Exact dimer ground states of a spin-½ chain with two dimers and a lone spin per cell

Each cell n ∈ ℤ has spins aₙ, bₙ, cₙ, dₙ and fₙ of length ½ (ħ = 1), in that order. With Tₙ = aₙ + bₙ and Uₙ = cₙ + dₙ,

H = D + λV, D = Σₙ [0.5 Tₙ² + 0.5 Uₙ²], V = Σₙ [dₙ·Tₙ₊₁ − fₙ·Tₙ₊₁ + cₙ·Tₙ − bₙ·Uₙ + bₙ₊₁·Uₙ].

Singlets on these dimers have energy 0. Bracket the range −λ₋ ≤ λ ≤ λ₊ in which no state is lower.

Bounds are rounded outwards (lower ones down, upper ones up). Percentages come from the printed bounds.

If C is a spin, or a sum of spins, outside a dimer of total spin T, and has length at most ℓ, then −r T²/2 ≤ C·T ≤ ℓ T²/2, with r = 1 for ℓ = ½ and ℓ + 1 otherwise, the triplet being the worst case. H ≥ 0 as long as each dimer's term in D pays for its terms in λV.

For λ > 0, the terms of V, grouped by dimer, obey (dₙ₋₁ + cₙ)·Tₙ − fₙ₋₁·Tₙ ≥ −(2 + 1/2) Tₙ²/2 and bₙ₊₁·Uₙ − bₙ·Uₙ ≥ −(1 + 1/2) Uₙ²/2, so λ₊ ≥ 2/5. H is also the sum of the translates of

0.5 T₂² + (1/3) U₁² + (1/6) U₂² + λ[d₁·T₂ − f₁·T₂ + c₂·T₂ − b₂·U₂ + b₂·U₁],

which on c₁…d₂ first turns negative at |λ| = 0.5678 for total spin ½, 0.5542 for 3/2 and 0.9589 for 5/2 (and no sooner for any other), so λ₊ ≥ 0.554.

Any state with ⟨λV⟩ < 0 wins once |λ| > ⟨D⟩/|⟨V⟩|. Trial states that gained little or nothing are left out. As a product state that repeats every cell, couple a₁ with c₁ to a singlet, so that ⟨a₁·c₁⟩ = −3/4; likewise d₁ with b₂; point f₁ up. Per cell this has ⟨D⟩ = 3/2 and ⟨V⟩ = −9/4, so λ₊ ≤ 2/3. The best state of a finite run, with singlets and unpolarized lone spins elsewhere, gives λ₊ ≤ 0.6588 on f₁…d₃ (total spin 0) and 0.6294 on c₁…d₃ (0). Matrix-product states of bond dimension χ give λ₊ ≤ 1.4188/2.3830 ≤ 0.5954 (χ = 4), 1.2529/2.1603 ≤ 0.58 (χ = 8) and 1.2060/2.0881 ≤ 0.5776 (χ = 16). The shares printed above for c₁…d₂ are rounded, so its optimized bound below is higher. Sharing each term among its copies in a cluster, equally or optimally, gives these lower bounds on λ₊:

best cluster tried of each length | equal shares | optimized | short of 0.5776 by | time
c₁…d₂ | 0.5329 | 0.556 | 3.7% | 0.03 s
b₁…d₂ | 0.504 | 0.557 | 3.6% | 0.04 s
a₁…d₂ | 0.388 | 0.560 | 3.0% | 0.08 s
c₁…b₃ | 0.511 | 0.566 | 2.0% | 0.2 s
c₁…c₃ | 0.4989 | 0.566 | 2.0% | 0.6 s
a₁…b₃ | 0.515 | 0.5684 | 1.6% | 3 s

So 0.5684 ≤ λ₊ ≤ 0.5776. The lower bound comes from the row a₁…b₃, and the upper from the state with χ = 16, by separate certificates that are not printed.

For λ < 0, the terms of −V, grouped by dimer, obey fₙ₋₁·Tₙ − (dₙ₋₁ + cₙ)·Tₙ ≥ −(1 + 1) Tₙ²/2 and bₙ·Uₙ − bₙ₊₁·Uₙ ≥ −(1 + 1/2) Uₙ²/2, so λ₋ ≥ 1/2. H is also the sum of the translates of

0.5 T₂² + 0.5 U₁² + λ[d₁·T₂ − f₁·T₂ + c₂·T₂ − b₁·U₁ + b₂·U₁],

which on b₁…c₂ first turns negative at |λ| = 0.6002 for total spin ½, 0.6009 for 3/2, 1.0208 for 5/2 and 4.0000 for 7/2, so λ₋ ≥ 0.6.

As a product state that repeats every cell, couple b₁ + c₁ (spin 1) with d₁ to total spin ½, pointing up, so that, for example, ⟨b₁·d₁⟩ = −1/2, ⟨bᶻ₁⟩ = 1/3 and ⟨dᶻ₁⟩ = −1/6; couple f₁ with a₂ to a singlet, so that ⟨f₁·a₂⟩ = −3/4. Per cell this has ⟨D⟩ = 1 and ⟨V⟩ = 5/4, so λ₋ ≤ 4/5. Finite runs give λ₋ ≤ 0.7584 on f₁…d₂ (total spin ½), 0.6826 on c₁…d₂ (½), 0.6765 on a₁…d₂ (½), 0.6608 on c₁…b₃ (0) and 0.6394 on c₁…d₃ (0). Matrix-product states give λ₋ ≤ 0.8973/1.4137 ≤ 0.6348 (χ = 8), 0.8999/1.4261 ≤ 0.6311 (χ = 16) and 0.8608/1.3665 ≤ 0.63 (χ = 32). Clusters give these lower bounds on λ₋:

best cluster tried of each length | equal shares | optimized | short of 0.63 by | time
b₁…c₂ | 0.600 | 0.600 | 4.8% | 0.03 s
a₁…c₂ | 0.378 | 0.601 | 4.6% | 0.05 s
d₁…b₃ | 0.521 | 0.603 | 4.3% | 0.07 s
d₁…c₃ | 0.600 | 0.609 | 3.3% | 0.2 s
b₁…b₃ | 0.533 | 0.6099 | 3.2% | 0.6 s
b₁…c₃ | 0.608 | 0.613 | 2.7% | 3 s

So 0.613 ≤ λ₋ ≤ 0.63. The lower bound comes from the row b₁…c₃, and the upper from the state with χ = 32, by separate certificates that are not printed.